Temple's bound with a proved gap for a 12-site piece of the triangular lattice in the Hubbard model

The sites, with one orbital each, lie on a triangular grid:

 1   2   3
   4   5   6   7
         8   9  10
      11  12

The 21 nearest-neighbour bonds are 1–2–3, 4–5–6–7, 8–9–10, 11–12, 1–4, 2–4, 2–5, 3–5, 3–6, 5–8, 6–8, 6–9, 7–9, 7–10, 8–11, 8–12 and 9–12. The Hamiltonian is H = −t Σ hᵢⱼ + U Σ nᵢ↑nᵢ↓, where hᵢⱼ = Σσ (c†ᵢσ cⱼσ + h.c.) hops along a bond. Here t = 1 and U = 2, so energies are in units of t.

With five electrons and total spin 3/2, this finite lattice model has 5,148 multiplets, with energies E₀ ≤ E₁ ≤ …. We bound E₀ from both sides, using only products of the Hamiltonian with vectors.

Bounds are rounded outwards: lower ones (including Temple's ρ) down, and upper ones (the mean energies) up. Differences and percentages come from the printed numbers.

Temple's inequality says that a state with mean energy m and variance σ² gives E₀ ≥ m − σ²/(ρ − m), provided that m < ρ ≤ E₁. It follows from ⟨(H − E₀)(H − ρ)⟩ ≥ 0. A Ritz value for E₁ is an upper bound, so it can't serve as ρ. But the repulsion is positive, so no level Eⱼ falls as U grows, and at U = 0 all are known. The one-electron levels are −3.9359, −2.7487, −1.6198, −1.1104, 0.1658, 0.4305, 0.5737, 1, 1.3606, 1.6371, 2.0784 and 2.1687. Listing their occupations from the lowest up, the free quartets begin:

level | occupations | energy
E₀ | 2111 | −13.3507
E₁ | 1211 | −12.1635
E₂ | 21101 | −12.0745
E₃ | 211001 | −11.8098
E₄ | 2110001 | −11.6666
E₅ | 21011 | −11.5651

So ρ = −12.164 is valid at U = 2. The trial states are Lanczos vectors grown from the free ground quartet, which has Σ⟨nᵢ↑nᵢ↓⟩ = 0.0044 + 0.0188 + 0.0229 + 0.0120 + 0.0501 + 0.0665 + 0.0212 + 0.0572 + 0.0474 + 0.0080 + 0.0083 + 0.0202 = 0.3370, and so m ≈ −13.3507 + 2×0.3370. The tridiagonal matrix begins with −12.68, −3.33, −4.68, −5.65, −5.23 on its diagonal and 0.95, 2.27, 3.39, 2.78 beside it. Lehmann's bound is Temple's for the vector of the same Krylov space that makes it highest. Widths are shares of the 0.104 that m gains in all.

Lanczos steps | m ≥ E₀ | σ² | ρ − m | Temple | width | Lehmann | width
0 | −12.677 | 0.894 | 0.513 | −14.42 | 1676% | −14.42 | 1676%
1 | −12.771731 | 0.051213 | 0.607731 | −12.857 | 82% | −12.852 | 77%
2 | −12.7784 | 0.0103 | 0.6144 | −12.796 | 17% | −12.793 | 14%
3 | −12.78032 | 0.00252 | 0.61632 | −12.7845 | 4.0% | −12.7834 | 3.0%
4 | −12.78073 | 0.000829 | 0.61673 | −12.7821 | 1.3% | −12.78163 | 0.87%
6 | −12.78091 | 0.000109 | 0.61691 | −12.78109 | 0.17% | −12.78103 | 0.12%
8 | −12.780936 | 0.000019 | 0.616936 | −12.780967 | 0.030% | −12.780953 | 0.016%

Taking E₀ ≈ −12.780936, after one step the upper bound is off by 0.00921 and Temple's by 0.076. The inequality allows the admixed states to sit at ρ, 0.617 above E₀, while their typical excitation energy σ²/(m − E₀) is 0.051213/0.00921 ≈ 5.6. The numerical E₁ ≈ −11.642 in place of ρ would narrow Temple's last bracket by a factor of 1.85. Temple's last bound is −12.780967, and Lehmann's best gives −12.780953 ≤ E₀ ≤ −12.780936. This quartet is nondegenerate, with the next at least 0.616936 higher.